A sum of squares for the XYZ model on a square

Each site has a spin ½ with Pauli matrices X, Y, Z, and a string is a product of these. Enclose the lowest eigenvalue E₀ of
  (a) H = X₁X₂ + X₁X₄ + X₂X₃ + X₃X₄ + 2Y₁Y₂ + 2Y₁Y₄ + 2Y₂Y₃ + 2Y₃Y₄ + 2Z₁Z₂ + 2Z₁Z₄ + 2Z₂Z₃ + 2Z₃Z₄
  (b) H = −X₁X₂ − X₁X₄ − X₂X₃ − X₃X₄ + 2Y₁Y₂ + 2Y₁Y₄ + 2Y₂Y₃ + 2Y₃Y₄ + 2Z₁Z₂ + 2Z₁Z₄ + 2Z₂Z₃ + 2Z₃Z₄
  (c) H = −3X₁X₂ − 3X₁X₄ − 3X₂X₃ − 3X₃X₄ − 3Y₁Y₂ − 3Y₁Y₄ − 3Y₂Y₃ − 3Y₃Y₄ + Z₁Z₂ + Z₁Z₄ + Z₂Z₃ + Z₃Z₄

Bounds are rounded outwards (lower ones down, upper ones up). Percentages come from the rounded numbers as printed.

(a) Giving each term its own lowest eigenvalue, E₀ ≥ −20. The aim is to write the energy as a constant plus squares A†A, whose means cannot be negative. H is unchanged by the site permutations (1 2 3 4) and (1 3). Average the ground state over the group that these generate, and write ≃ between operators that then have equal means. Then H ≃ 4X₁X₂ + 8Y₁Y₂ + 8Z₁Z₂. In A†A, two strings with real coefficients leave a cross term only if they commute, and a relative factor i reverses that. Take
  A₁ = 2X₁X₄ − 4iZ₁Y₂X₄ + 5iY₁X₂Z₄ + 8X₂X₄
    A₁†A₁ = 109 − 16Y₁Y₂ + 32X₁X₂ + 64Z₁Z₂ + 80Y₁Y₄ ≃ 109 + 64Y₁Y₂ + 32X₁X₂ + 64Z₁Z₂
Let W = A₁†A₁, and compare it with the energy term by term:
operator | coefficient in W | in 8H
X₁X₂ | 32 | 32
Y₁Y₂ | 64 | 64
Z₁Z₂ | 64 | 64
1 | 109 | 0
So 8H ≃ W − 109. As ⟨W⟩ ≥ 0, E₀ ≥ −109/8 = −13.625.

For an upper bound, start from the state with Z₁Z₂ = Y₁Y₂ = Z₃Z₄ = Y₃Y₄ = −1. With c = cos θ and s = sin θ, U = exp(iθG/2) has U†PU = cP + i·sPG if P anticommutes with G. Apply U in turn for
  G = Y₂X₃Z₄, c₁ = 4/5, s₁ = 3/5
  G = Z₂X₃Y₄, c₂ = 21/29, s₂ = −20/29
  G = Z₁Y₂X₃, c₃ = 40/41, s₃ = −9/41
Only products of the fixed strings have nonzero means in the starting state, so ⟨X₁X₂⟩ = ⟨X₃X₄⟩ = −c₁c₂ = −84/145, ⟨X₁X₄⟩ = ⟨X₂X₃⟩ = s₁s₂c₃ + c₁s₃ = −84/145, ⟨Y₁Y₂⟩ = ⟨Y₃Y₄⟩ = −c₂c₃ = −840/1189, ⟨Y₁Y₄⟩ = ⟨Y₂Y₃⟩ = −s₁c₃ − c₁s₂s₃ = −840/1189, ⟨Z₁Z₂⟩ = ⟨Z₃Z₄⟩ = −c₁c₃ + s₁s₂s₃ = −20/29, ⟨Z₁Z₄⟩ = ⟨Z₂Z₃⟩ = s₂ = −20/29. This gives ⟨H⟩ = −84/145 − 84/145 − 84/145 − 84/145 + 2·(−840/1189) + 2·(−840/1189) + 2·(−840/1189) + 2·(−840/1189) + 2·(−20/29) + 2·(−20/29) + 2·(−20/29) + 2·(−20/29) ≤ −13.4862.

Hence −13.625 ≤ E₀ ≤ −13.4862, a gap of 1.0% of the trial energy's depth below the spectrum's mean (at 0). Numerically (uncertified) E₀ ≈ −13.4891, so the lower bound has 98% of the slack.

(b) Term by term, E₀ ≥ −20. Average as before. Then H ≃ −4X₁X₂ + 8Y₁Y₂ + 8Z₁Z₂. Take
  A₁ = 5Y₁ − Y₂ + 10Y₄ + 2Y₃ + 9iZ₃X₄ + 3iX₃Z₄
    A₁†A₁ = 220 − 10Y₁Y₂ + 100Y₁Y₄ + 20Y₁Y₃ − 20Y₂Y₄ − 4Y₂Y₃ + 94Y₃Y₄ + 192Z₃Z₄ − 96X₃X₄ ≃ 220 + 180Y₁Y₂ + 192Z₁Z₂ − 96X₁X₂
Let W = A₁†A₁:
operator | in W | in 24H
X₁X₂ | −96 | −96
Y₁Y₂ | 180 | 192
Z₁Z₂ | 192 | 192
1 | 220 | 0
So 24H ≃ W − 220 + 12Y₁Y₂. As ⟨W⟩ ≥ 0 and no string's mean exceeds 1 in size, E₀ ≥ (−220 − 12)/24 = −29/3 ≥ −9.6667.

For an upper bound, start from the state with Z₁Z₂ = Y₁Y₂ = Z₃Z₄ = Y₃Y₄ = −1. Apply U in turn for
  G = Y₂X₃Z₄, c₁ = 3/5, s₁ = 4/5
  G = Z₂X₃Y₄, c₂ = 4/5, s₂ = −3/5
  G = Z₁Y₂X₃, c₃ = 40/41, s₃ = 9/41
Then ⟨X₁X₂⟩ = ⟨X₃X₄⟩ = −c₁c₂ = −12/25, ⟨X₁X₄⟩ = ⟨X₂X₃⟩ = s₁s₂c₃ + c₁s₃ = −69/205, ⟨Y₁Y₂⟩ = ⟨Y₃Y₄⟩ = −c₂c₃ = −32/41, ⟨Y₁Y₄⟩ = ⟨Y₂Y₃⟩ = −s₁c₃ − c₁s₂s₃ = −719/1025, ⟨Z₁Z₂⟩ = ⟨Z₃Z₄⟩ = −c₁c₃ + s₁s₂s₃ = −708/1025, ⟨Z₁Z₄⟩ = ⟨Z₂Z₃⟩ = s₂ = −3/5. This gives ⟨H⟩ = 12/25 + 69/205 + 69/205 + 12/25 + 2·(−32/41) + 2·(−719/1025) + 2·(−719/1025) + 2·(−32/41) + 2·(−708/1025) + 2·(−3/5) + 2·(−3/5) + 2·(−708/1025) = −9694/1025 ≤ −9.4575.

Hence −9.6667 ≤ E₀ ≤ −9.4575, a gap of 2.2% of the trial energy's depth below the spectrum's mean (at 0). Numerically E₀ ≈ −9.4891, so the lower bound has 85% of the slack.

(c) Term by term, E₀ ≥ −28. Average as before. Then H ≃ −12X₁X₂ − 12Y₁Y₂ + 4Z₁Z₂. Take
  A₁ = 2Y₁Y₄ + 10iY₁Z₃X₄ − 6iY₂Z₃X₄ − 6Z₁Z₃ − Z₂Z₄
    A₁†A₁ = 177 + 40Z₃Z₄ − 24Y₁Y₂Z₃Z₄ − 120Y₁Y₂ − 120X₁X₄ + 20Y₁Z₂Z₃Y₄ + 12Z₁Z₂Z₃Z₄ ≃ 177 + 40Z₁Z₂ − 4Y₁Y₂Z₃Z₄ − 120Y₁Y₂ − 120X₁X₂ + 12Z₁Z₂Z₃Z₄
Let W = A₁†A₁:
operator | in W | in 10H
X₁X₂ | −120 | −120
Y₁Y₂ | −120 | −120
Z₁Z₂ | 40 | 40
Y₁Y₂Z₃Z₄ | −4 | 0
Z₁Z₂Z₃Z₄ | 12 | 0
1 | 177 | 0
So 10H ≃ W − 177 + 4Y₁Y₂Z₃Z₄ − 12Z₁Z₂Z₃Z₄. Thus E₀ ≥ (−177 − 4 − 12)/10 = −193/10 = −19.3.

For an upper bound, start from the state with X₁X₂ = Y₁Y₂ = X₃X₄ = Y₃Y₄ = 1. Apply U in turn for
  G = Y₂Z₃X₄, c₁ = 4/5, s₁ = −3/5
  G = X₁Y₃Z₄, c₂ = 21/29, s₂ = 20/29
  G = Z₁X₃Y₄, c₃ = 40/41, s₃ = −9/41
Then ⟨X₁X₂⟩ = ⟨X₃X₄⟩ = c₁c₃ − s₁s₂s₃ = 20/29, ⟨X₁X₄⟩ = ⟨X₂X₃⟩ = s₂ = 20/29, ⟨Y₁Y₂⟩ = ⟨Y₃Y₄⟩ = c₂c₃ = 840/1189, ⟨Y₁Y₄⟩ = ⟨Y₂Y₃⟩ = −s₁c₃ − c₁s₂s₃ = 840/1189, ⟨Z₁Z₂⟩ = ⟨Z₃Z₄⟩ = −c₁c₂ = −84/145, ⟨Z₁Z₄⟩ = ⟨Z₂Z₃⟩ = s₁s₂c₃ + c₁s₃ = −84/145. This gives ⟨H⟩ = −3·(20/29) − 3·(20/29) − 3·(20/29) − 3·(20/29) − 3·(840/1189) − 3·(840/1189) − 3·(840/1189) − 3·(840/1189) − 84/145 − 84/145 − 84/145 − 84/145 ≤ −19.0708.

Hence −19.3 ≤ E₀ ≤ −19.0708, a gap of 1.2% of the trial energy's depth below the spectrum's mean (at 0). Numerically E₀ ≈ −19.0880, so the lower bound has 92% of the slack.